Squares of spin sums for a Heisenberg magnet on a graph of six sites and seven bonds

Site i has spin sᵢ and spin vector Sᵢ (ħ = 1). Enclose the lowest eigenvalue E₀ of
  (a) H = S₁·S₂ + S₁·S₃ + S₂·S₃ + S₃·S₄ + S₃·S₅ + S₄·S₆ + S₅·S₆, with all spins 5/2
  (b) H = 4S₁·S₂ + 2S₁·S₃ + 2S₂·S₃ + 2S₃·S₄ + 2S₃·S₅ + 3S₄·S₆ + 3S₅·S₆, with all spins 3/2

Bounds are rounded outwards (lower ones down, upper ones up). Percentages come from the rounded numbers as printed, and those for product states are rounded up.

(a) Each Sᵢ² is a number, so any diagonal may be added to the matrix of couplings. The diagonal (1, 1, 3, 2, 2, 2) makes it positive semidefinite:
  2H + S₁² + S₂² + 3S₃² + 2S₄² + 2S₅² + 2S₆² = (S₁ + S₂ + S₃)² + (1/2)(2S₃ + S₄ + S₅)² + (1/2)(S₄ + S₅ + 2S₆)² + (S₄ − S₅)².
So E₀ ≥ −[35/4 + 35/4 + 3·(35/4) + 2·(35/4) + 2·(35/4) + 2·(35/4)]/2 = −385/8 = −48.125. Not every square can vanish:
  (S₁ + S₂ + S₃)² ≥ 3/4, as its spin is at least 1/2.
  (2S₃ + S₄ + S₅)² ≥ 5. With A = S₃ and B = S₄ + S₅ it equals 2(A + B)² + 2A² − B², which is least when A + B, A and B have the spins 3/2, 5/2 and 4.
  (S₄ + S₅ + 2S₆)² ≥ 5. With A = S₄ + S₅ and B = S₆ it equals 2(A + B)² − A² + 2B², which is least when the spins are 3/2, 4 and 5/2.
  (S₄ − S₅)² ≥ 5. With A = S₄ and B = S₅ it equals −(A + B)² + 2A² + 2B², which is least when the spins are 5, 5/2 and 5/2.
This adds [3/4 + (1/2)·5 + (1/2)·5 + 5]/2, and E₀ ≥ −171/4 = −42.75.

For an upper bound, take coherent spins in a plane, with sites 1 to 6 at 0°, 240°, 120°, 300°, 300°, 120°. Each bond gives its coupling times sᵢsⱼ times a cosine. Leaving out any zeros, ⟨H⟩ = (25/4)·(−1/2) + (25/4)·(−1/2) + (25/4)·(−1/2) + (25/4)·(−1) + (25/4)·(−1) + (25/4)·(−1) + (25/4)·(−1) = −275/8 = −34.375. For classical vectors of lengths sᵢ the same identity gives H ≥ −275/8, so this is a classical ground state.

To do better, take the state with
  S₄ + S₅ (spin 5) and S₃ + S₆ (spin 5) coupled to spin 0, with scalar product −30
  the singlet S₁·S₂ = −35/4
In a group of sites at its largest spin p, Sᵢ acts as sᵢ/p times the group's spin, and an inner bond gives sᵢsⱼ. A bond between separate factors of the state gives ⟨Sᵢᶻ⟩⟨Sⱼᶻ⟩. This gives ⟨H⟩ = −35/4 − 15/2 − 15/2 − 15/2 − 15/2 = −155/4 = −38.75.

Hence −42.75 ≤ E₀ ≤ −38.75, a gap of 10% of the trial energy's depth below the spectrum's mean (at 0).

(b) The diagonal (4, 4, 5, 5, 5, 6) makes the couplings positive semidefinite:
  2H + 4S₁² + 4S₂² + 5S₃² + 5S₄² + 5S₅² + 6S₆² = (2S₁ + 2S₂ + S₃)² + (2S₃ + S₄ + S₅)² + (3/2)(S₄ + S₅ + 2S₆)² + (5/2)(S₄ − S₅)².
So E₀ ≥ −[4·(15/4) + 4·(15/4) + 5·(15/4) + 5·(15/4) + 5·(15/4) + 6·(15/4)]/2 = −435/8 = −54.375. Also
  (2S₁ + 2S₂ + S₃)² ≥ 7/4. With A = S₁ + S₂ and B = S₃ it equals 2(A + B)² + 2A² − B², which is least when the spins are 1/2, 1 and 3/2.
  (2S₃ + S₄ + S₅)² ≥ 3. With A = S₃ and B = S₄ + S₅ it equals 2(A + B)² + 2A² − B², which is least when the spins are 1/2, 3/2 and 2.
  (S₄ + S₅ + 2S₆)² ≥ 3. With A = S₄ + S₅ and B = S₆ it equals 2(A + B)² − A² + 2B², which is least when the spins are 1/2, 2 and 3/2.
  (S₄ − S₅)² ≥ 3. With A = S₄ and B = S₅ it equals −(A + B)² + 2A² + 2B², which is least when the spins are 3, 3/2 and 3/2.
This adds [7/4 + 3 + (3/2)·3 + (5/2)·3]/2, and E₀ ≥ −46.

For an upper bound, take coherent spins in a plane, with sites 1 to 6 at 0°, 210°, 120°, 300°, 300°, 120°. Then ⟨H⟩ = 9·(−√3/2) + (9/2)·(−1/2) + (9/2)·(−1) + (9/2)·(−1) + (27/4)·(−1) + (27/4)·(−1) = −99/4 − 9√3/2 ≤ −32.5442. For classical vectors the same identity gives H ≥ −261/8, so no product state is more than 0.3% deeper.

To do better, take the state with
  S₄ + S₅ (spin 3) and S₃ + S₆ (spin 3) coupled to spin 0, with scalar product −12
  the singlet S₁·S₂ = −15/4
This gives ⟨H⟩ = 4·(−15/4) + 2·(−3) + 2·(−3) + 3·(−3) + 3·(−3) = −45.

Hence −46 ≤ E₀ ≤ −45, a gap of 2.2% of the trial energy's depth below the spectrum's mean (at 0). Numerically (uncertified) E₀ ≈ −45.0000, so the lower bound has all of the slack.